An electron in an orthorhombic nanocrystal with 14 facets

In nm, the crystal is cut out by x ≤ 5, y ≤ 4, z ≤ 4, x + y ≤ 7 and y + z ≤ 7, with their images under all sign changes. Bound the lowest eigenvalue λ of the continuum −∇² with hard walls, and the confinement energy 38.1λ/m meV for an effective mass of m = 0.25 electron masses.

Bounds are rounded outwards (lower ones down, upper ones up). Gaps, percentages and energies in meV come from the printed bounds.

facet | copies | corners | area | distance from (0, 0, 0) | copies×area/distance
x = 5 | 2 | (5, −2, −4), (5, 2, −4), (5, 2, 4), (5, −2, 4) | 32 | 5 | 64/5
y = 4 | 2 | (−3, 4, −3), (−3, 4, 3), (3, 4, 3), (3, 4, −3) | 36 | 4 | 18
z = 4 | 2 | (−5, −2, 4), (−4, −3, 4), (4, −3, 4), (5, −2, 4), (5, 2, 4), (4, 3, 4), (−4, 3, 4), (−5, 2, 4) | 58 | 4 | 29
x + y = 7 | 4 | (5, 2, −4), (4, 3, −4), (3, 4, −3), (3, 4, 3), (4, 3, 4), (5, 2, 4) | 15√2 | 7√2/2 | 120/7
y + z = 7 | 4 | (−3, 4, 3), (−4, 3, 4), (4, 3, 4), (3, 4, 3) | 7√2 | 7√2/2 | 8

The volume is 320/3 + 96 + 464/3 + 140 + 196/3 = 1688/3, and a ball of that volume has a lower level (Faber–Krahn), so λ ≥ 0.3762. A trial state that is constant on scaled copies of the surface gives λ ≤ π²Σ(area/distance)/(3×volume) ≈ π²×84.943/(3×562.67), at most 0.4967.

The section at height z or −z has the area S = 72 for 0 ≤ z ≤ 3 and 90 − 2z² for 3 ≤ z ≤ 4. By Faber–Krahn in the plane it costs at least V = (2.4048255…)²π/S, so the lowest level of −f″ + Vf is a lower bound. With each slab's least V, integrate −f″ + Vf = 0.405f downwards from f(4) = 0:

down to z | largest S | V ≥ | −f′/f
3.75 | 61.88 | 0.293 | 3.99
3.5 | 65.50 | 0.277 | 1.98
3.25 | 68.88 | 0.263 | 1.30
3 | 72.00 | 0.252 | 0.951
2.75 | 72.00 | 0.252 | 0.737
2.5 | 72.00 | 0.252 | 0.589
2.25 | 72.00 | 0.252 | 0.480
2 | 72.00 | 0.252 | 0.394
1.75 | 72.00 | 0.252 | 0.324
1.5 | 72.00 | 0.252 | 0.264
1.25 | 72.00 | 0.252 | 0.212
1 | 72.00 | 0.252 | 0.165
0.75 | 72.00 | 0.252 | 0.121
0.5 | 72.00 | 0.252 | 0.080
0.25 | 72.00 | 0.252 | 0.041
0 | 72.00 | 0.252 | 0.0028

With no node and f still growing at the middle, λ ≥ 0.405. Among states even under x → −x, y → −y and z → −z, Liu's Crouzeix–Raviart bound (10041 faces) puts the first two levels above 0.398 and 1.08. Given the second, Lehmann–Goerisch turns each Ritz upper bound into a lower one, here with polynomials on 85 tetrahedra:

degree | functions | lower | upper | gap/upper | time
2 | 114 | 0.4169 | 0.4224 | 1.3% | 20 ms
3 | 382 | 0.41888 | 0.41921 | 0.079% | 40 ms
4 | 904 | 0.418997 | 0.419062 | 0.016% | 0.1 s
6 | 3050 | 0.4190236 | 0.4190324 | 0.0021% | 0.6 s

With 0.4190236 ≤ λ ≤ 0.4190324, the energy is 63.8591 to 63.8606 meV, of which Faber–Krahn proves 90% and the slices 97%. The lowest level that is odd under x → −x lies in [0.74015, 0.74032], by the same method, so it is 48.938 to 48.966 meV higher. The lowest level that is odd under y → −y lies in [0.90526, 0.90555], by the same method, so it is 74.101 to 74.147 meV higher. The lowest level that is odd under z → −z lies in [0.88484, 0.88508], by the same method, so it is 70.989 to 71.027 meV higher.